Low levels of a sum of two powers in two dimensions, bounded by tangent power laws

In the continuum in two dimensions, H = −∇² + V(r) (ħ = 1, mass ½), with V(r) = r³ + 4√r. A level (n,ℓ) has n radial nodes and angular momentum ℓ. Bound (0,0), (0,1), (1,0), (0,2), (1,1), (0,3), (2,0), (0,4) and (1,3), with errors relative to each level's kinetic energy.

Bounds are rounded outwards (lower ones down, upper ones up). Errors and gaps come from the printed numbers.

Here V′ = 2/√r + 3r² is positive, and V″ = 6r − 1/r^(3/2). If V is a convex function of h(r), each tangent c + a h lies below V and bounds every level from below, by min–max. Concavity gives upper bounds. Any contact radius t is valid. The tables round the best t, and give the tangent's a and c, the level in the potential a h, and the bound that results. Errors are measured from the middle of the node count's intervals, in the last table.

For h = −1/r, rV″ + 2V′ = 3/√r + 12r² is positive, so V is convex in h. Then a = 2t^(3/2) + 3t⁴ and c = 6√t + 4t³. The Coulomb levels give E ≥ c − 0.25a²/N², with N = n + ℓ + 0.5. This is best where t³V′ = 2t^(5/2) + 3t⁵ equals 2N².
level | N | t | a | c | level of a h | lower | error
(0,0) | 0.5 | 0.52 | 0.9693 | 4.889 | −0.940 | 3.94 | 90%
(0,1) | 1.5 | 0.97 | 4.567 | 9.560 | −2.317 | 7.24 | 49%
(1,0) | 1.5 | 0.97 | 4.567 | 9.560 | −2.317 | 7.24 | 94%
(0,2) | 2.5 | 1.25 | 10.119 | 14.521 | −4.096 | 10.42 | 35%
(1,1) | 2.5 | 1.25 | 10.119 | 14.521 | −4.096 | 10.42 | 74%
(0,3) | 3.5 | 1.45 | 16.7536 | 19.419 | −5.728 | 13.69 | 27%
(2,0) | 2.5 | 1.25 | 10.119 | 14.521 | −4.096 | 10.42 | 96%
(0,4) | 4.5 | 1.62 | 24.786 | 24.643 | −7.585 | 17.05 | 22%
(1,3) | 4.5 | 1.62 | 24.786 | 24.64 | −7.58 | 17.0 | 53%

For h = √r, rV″ + V′/2 = 7.5r² is positive, so V is convex in h. Then a = 4 + 6t^(5/2) and c = −5t³. By scaling, E ≥ c + ε a^(4/5), where ε is a node-count bound for −∇² + √r.
level | ε | t | a | c | level of a h | lower | error
(0,0) | 1.5157 | 0.7 | 6.460 | −1.715 | 6.742 | 5.02 | 27%
(0,1) | 2.0862 | 1.07 | 11.1058 | −6.1252 | 14.3151 | 8.18 | 21%
(1,0) | 2.3827 | 1.25 | 14.4816 | −9.766 | 20.217 | 10.45 | 32%
(0,2) | 2.4885 | 1.31 | 15.785 | −11.240 | 22.622 | 11.38 | 16%
(1,1) | 2.7077 | 1.44 | 18.930 | −14.930 | 28.466 | 13.53 | 30%
(0,3) | 2.8118 | 1.51 | 20.811 | −17.215 | 31.887 | 14.67 | 13%
(2,0) | 2.928 | 1.57 | 22.531 | −19.349 | 35.383 | 16.03 | 35%
(0,4) | 3.0874 | 1.67 | 25.6243 | −23.287 | 41.354 | 18.06 | 11%
(1,3) | 3.242 | 1.76 | 28.66 | −27.26 | 47.49 | 20.2 | 24%

For h = r³, rV″ − 2V′ = −5/√r is negative, so V is concave in h. Then a = 2/(3t^(5/2)) + 1 and c = 10√t/3. By scaling, E ≤ c + ε a^(2/5), where ε is a node-count bound for −∇² + r³.
level | ε | t | a | c | level of a h | upper | error
(0,0) | 2.1875 | 0.83 | 2.062 | 3.037 | 2.922 | 5.96 | 29%
(0,1) | 4.79 | 1.15 | 1.470 | 3.575 | 5.588 | 9.17 | 9.2%
(1,0) | 7.9392 | 1.4 | 1.2875 | 3.944 | 8.784 | 12.73 | 12%
(0,2) | 7.6472 | 1.38 | 1.298 | 3.916 | 8.488 | 12.41 | 4.4%
(1,1) | 11.128 | 1.58 | 1.21245 | 4.190 | 12.019 | 16.21 | 7.3%
(0,3) | 10.693 | 1.56 | 1.2193 | 4.163 | 11.576 | 15.74 | 2.5%
(2,0) | 14.616 | 1.75 | 1.16456 | 4.410 | 15.534 | 19.95 | 7.5%
(0,4) | 13.889 | 1.72 | 1.171826 | 4.37163 | 14.79845 | 19.18 | 1.8%
(1,3) | 17.805 | 1.87 | 1.1394 | 4.558 | 18.759 | 23.32 | 3.5%

A validated node count gives the true levels. They are shown with the gap between the best bounds above, the uncertified kinetic energy and mean radius, and the local power 1 + rV″/V′ there:
level | E between | envelope gap | ⟨T⟩ | ⟨r⟩ | power
(0,0) | 5.472 and 5.473 | 55% | 1.70 | 0.678 | 1.41
(0,1) | 8.865 and 8.866 | 30% | 3.32 | 1.03 | 2.04
(1,0) | 12.111 and 12.112 | 44% | 5.19 | 1.18 | 2.24
(0,2) | 12.185 and 12.186 | 20% | 5.07 | 1.28 | 2.34
(1,1) | 15.684 and 15.685 | 37% | 7.15 | 1.36 | 2.41
(0,3) | 15.563 and 15.564 | 15% | 6.93 | 1.48 | 2.50
(2,0) | 19.257 and 19.258 | 42% | 9.24 | 1.47 | 2.49
(0,4) | 19.023 and 19.024 | 13% | 8.87 | 1.64 | 2.59
(1,3) | 22.929 and 22.930 | 28% | 11.2 | 1.68 | 2.61

Of the eight steps between these levels in order of energy, the envelopes prove (0,0) < (0,1), (0,1) < (1,0), (0,2) < (0,3), (1,1) < (0,4) and (2,0) < (1,3).